Order of two Bloch levels at Γ in a simple cubic lattice with space group Pn3̄

A particle in the infinite continuum has H = −∇² + V, with

V = 0.8 C₁ + 2.5 C₂ − 0.3 C₃
C₁ = cos(x + y) − cos(x − y) + cyclic
C₂ = cos x cos y cos z
C₃ = cos(3x + z) − cos(3x − z) + cyclic

Lengths are in units of a/2π and energies of (2πħ/a)²/2m, for a cube of side a. Reciprocal vectors G = (h, j, l) have integer entries, and |G|² = h² + j² + l².

At Bloch vector k = (0, 0, 0), sector A is even under (x, y, z) → (−x + π, −y + π, z), and odd under (−x, y + π, z + π) and (x, −y + π, −z + π). Sector B is odd under (−x, y + π, z + π) and (−z, x + π, y + π). Bound their lowest levels, E_A and E_B, and Δ = E_B − E_A. “+ cyclic” adds the two images, under x → y → z → x, of all the terms before it in its sum.

Bounds are rounded outwards (lower ones down, upper ones up). Percentages, and bounds on Δ for this V, come from the printed numbers.

Term by term V ≥ −(0.8×6 + 2.5×1 + 0.3×6) = −9.1, and subdividing the cell proves V ≥ v = −6.61.

Sector A has symmetrized waves of kinetic energy 1, 2, 3, …, of which 18 are needed.

function | kinetic energy t | mean square
f₁ = cos z | 1 | 1/2
f₂ = cos x cos y | 2 | 1/4
f₃ = sin x sin y cos z | 3 | 1/8
f₄ = cos 2x cos z | 5 | 1/4
f₅ = sin x sin 2z | 5 | 1/4
f₆ = cos 2y cos z | 5 | 1/4
f₇ = sin y sin 2z | 5 | 1/4
f₈ = sin 2x cos y sin z | 6 | 1/8
f₉ = cos x sin 2y sin z | 6 | 1/8
f₁₀ = cos x cos y cos 2z | 6 | 1/8
f₁₁ = sin 2x sin 2y | 8 | 1/4
f₁₂ = cos 2x cos 2y cos z | 9 | 1/8
f₁₃ = sin x sin 3y cos z | 11 | 1/8
f₁₄ = sin 3x sin 2z | 13 | 1/4
f₁₅ = cos x sin 2y sin 3z | 14 | 1/8
f₁₆ = sin y sin 4z | 17 | 1/4
f₁₇ = sin 4x cos y sin z | 18 | 1/8
f₁₈ = sin 2x sin 4y | 20 | 1/4

C₁f₁ = −2 f₃ − f₅ − f₇
C₂f₁ = (1/2) f₂ + (1/2) f₁₀
C₃f₁ = −f₇ − 2 f₁₃ − f₁₄ − f₁₆
Vf₁ = 1.25 f₂ − 1.6 f₃ − 0.8 f₅ − 0.5 f₇ + 1.25 f₁₀ + 0.6 f₁₃ + 0.3 f₁₄ + 0.3 f₁₆
C₁f₂ = −f₈ − f₉ − (1/2) f₁₁
C₂f₂ = (1/4) f₁ + (1/4) f₄ + (1/4) f₆ + (1/4) f₁₂
C₃f₂ = −f₈ − (1/2) f₁₁ − f₁₅ − f₁₇ − (1/2) f₁₈
Vf₂ = 0.625 f₁ + 0.625 f₄ + 0.625 f₆ − 0.5 f₈ − 0.8 f₉ − 0.25 f₁₁ + 0.625 f₁₂ + 0.3 f₁₅ + 0.3 f₁₇ + 0.15 f₁₈

So f₁ has energy θ = 1, and squared couplings (after normalization) w₂ = 1.25²/2 = 0.78125, w₃ = 1.6²/4 = 0.64, w₅ = 0.8²/2 = 0.32, w₇ = 0.5²/2 = 0.125, w₁₀ = 1.25²/4 = 0.390625, w₁₃ = 0.6²/4 = 0.09, w₁₄ = 0.3²/2 = 0.045 and w₁₆ = 0.3²/2 = 0.045. Orthogonal to f₁ and f₂, H ≥ t + v ≥ 3 − 6.61 = −3.61. So E = −3.77 is a lower bound if the Schur complement of H − E on f₁ and f₂ is nonnegative. Each other function lowers that by at most the product of its couplings over t + v − E, which leaves 1/2 × [[a, b], [b, c]], with
a = 4.77 − 0.64/0.16 − 0.445/2.16 − 0.390625/3.16 − 0.09/8.16 − 0.045/10.16 − 0.045/14.16 ≥ 0.421
c = 2.885 − 0.390625/2.16 − 0.2225/3.16 − 0.03125/5.16 − (25/256)/6.16 − 0.0225/11.16 − 0.0225/15.16 − 0.01125/17.16 ≥ 2.607
b = 0.625
As a > 0 and ac ≥ b², E_A ≥ −3.77. From above, f₁ + u f₂ has energy (1 + 1.25 u + u²)/(1 + 0.5 u²), and u = −0.82 gives E_A ≤ 0.49.

Sector B starts at t = 1, 3, 5, …, of which 13 are needed.

function | t | mean square
g₁ = sin x + sin y + sin z | 1 | 3/2
g₂ = sin x sin y sin z | 3 | 1/8
g₃ = sin(2x + y) − sin(2x − y) + cyclic | 5 | 3
g₄ = sin(2x + z) − sin(2x − z) + cyclic | 5 | 3
g₅ = sin 2x cos y cos z + cyclic | 6 | 3/8
g₆ = sin 3x + sin 3y + sin 3z | 9 | 3/2
g₇ = cos 2x cos 2y sin z + cyclic | 9 | 3/8
g₈ = sin 3x sin y sin z + cyclic | 11 | 3/8
g₉ = sin 2x sin 2y sin 2z | 12 | 1/8
g₁₀ = sin(3x + 2z) + sin(3x − 2z) + cyclic | 13 | 3
g₁₁ = sin(4x + y) − sin(4x − y) + cyclic | 17 | 3
g₁₂ = sin(4x + z) − sin(4x − z) + cyclic | 17 | 3
g₁₃ = cos 4x sin y cos 2z + cyclic | 21 | 3/8

C₁g₁ = −2 g₁ − 6 g₂ + (1/2) g₃ + (1/2) g₄
C₂g₁ = (1/2) g₅
C₃g₁ = −(1/2) g₄ − g₆ − 2 g₈ + (1/2) g₁₀ + (1/2) g₁₂
Vg₁ = −1.6 g₁ − 4.8 g₂ + 0.4 g₃ + 0.55 g₄ + 1.25 g₅ + 0.3 g₆ + 0.6 g₈ − 0.15 g₁₀ − 0.15 g₁₂
C₁g₂ = −(1/2) g₁ + (1/4) g₃ + (1/4) g₄ − (1/2) g₇
C₂g₂ = (1/8) g₉
C₃g₂ = −(1/4) g₃ + (1/2) g₇ + (1/4) g₁₁ − (1/2) g₁₃
Vg₂ = −0.4 g₁ + 0.275 g₃ + 0.2 g₄ − 0.55 g₇ + 0.3125 g₉ − 0.075 g₁₁ + 0.15 g₁₃

Here θ = 1 − 1.6 = −0.6, and w₂ = 4.8²/12 = 1.92, w₃ = 0.4²×2 = 0.32, w₄ = 0.55²×2 = 0.605, w₅ = 1.25²/4 = 0.390625, w₆ = 0.3² = 0.09, w₈ = 0.6²/4 = 0.09, w₁₀ = 0.15²×2 = 0.045 and w₁₂ = 0.15²×2 = 0.045. Keeping g₁ and g₂, with E = −3.03 below 5 − 6.61:
a = 2.43 − 0.925/1.42 − 0.390625/2.42 − 0.09/5.42 − 0.09/7.42 − 0.045/9.42 − 0.045/13.42 ≥ 1.58
c = 0.5025 − 0.23125/1.42 − 0.075625/5.42 − (25/3072)/8.42 − 0.01125/13.42 − 0.005625/17.42 ≥ 0.323
|b| = |−0.4 − 0.44/1.42| ≤ 0.71
As a > 0 and ac ≥ b², E_B ≥ −3.03. From above, g₁ + u g₂ has energy (−0.6 − 0.8 u + 0.25 u²)/(1 + (1/12) u²), and u = 1.2 gives E_B ≤ −1.07.

So far −3.52 ≤ Δ ≤ 2.7, which leaves the order open. Now let P project on a sector's n functions of least kinetic energy, listed above or not. Ritz's upper bound ignores the rest. Schur's lower bound keeps the couplings to them, but lowers V to −6.61 among them. Aronszajn's lowers W = V + 6.61 ≥ 0 to WP(PWP)⁻¹PW, and also bounds the second level, which Temple's inequality needs.

sector | n | Ritz (upper) | Schur | Aronszajn | Temple | (upper − best lower)/splitting | time
A | 1 | 1.00 | −4.77 | −4.64 | no bound | 334% | 4 ms
A | 3 | 0.31 | −2.09 | −1.81 | no bound | 126% | 4 ms
A | 7 | 0.17 | −1.05 | −0.95 | no bound | 66% | 4 ms
A | 17 | 0.068 | 0.023 | 0.027 | −0.102 | 2.4% | 5 ms
A | 38 | 0.0483 | 0.0452 | 0.0453 | 0.0208 | 0.18% | 10 ms
A | 86 | 0.046181 | 0.046124 | 0.046125 | 0.045195 | 0.0033% | 30 ms
A | 192 | 0.04613441 | 0.04613415 | 0.04613415 | 0.04612657 | 1.5×10⁻⁵% | 0.1 s
B | 1 | −0.60 | −4.23 | −3.84 | no bound | 192% | 4 ms
B | 4 | −1.49 | −1.84 | −1.80 | −2.90 | 18% | 5 ms
B | 9 | −1.613 | −1.659 | −1.654 | −1.727 | 2.4% | 5 ms
B | 20 | −1.6412 | −1.6423 | −1.6423 | −1.6476 | 0.065% | 7 ms
B | 46 | −1.642083 | −1.642096 | −1.642095 | −1.642208 | 0.00071% | 12 ms

Hence −1.68822941 ≤ Δ ≤ −1.68821715, and B is lower. Among all the levels at this k (uncertified), E_A is shared by bands 3 to 5 and E_B is band 2.

First-order perturbation theory gives Δ = −1.6. Second order gives 1 − 0.78125/1 − 0.64/2 − 0.445/4 − 0.390625/5 − 0.09/10 − 0.045/12 − 0.045/16 ≈ −0.306 for A, which is provably too low, by about 21% of |Δ|. For B it gives −0.6 − 1.92/2 − 0.925/4 − 0.390625/5 − 0.09/8 − 0.09/10 − 0.045/12 − 0.045/16 ≈ −1.896, which is provably too low, by about 15% of |Δ|.

By Hellmann–Feynman, ⟨C⟩ is a level's slope in that term's amplitude. Every term has mean 0 in f₁. The means in the converged states are uncertified, and the last column is proved.

term | mean in state A | in g₁ | in state B | Δ without the term
C₁ | −1.09 | −2 | −3.93 | [0.550, 0.551]
C₂ | −0.29 | 0 | −0.02 | [−2.04, −2.03]
C₃ | −0.14 | 0 | 0.91 | [−1.41, −1.40]

Removing C₁ reverses the order.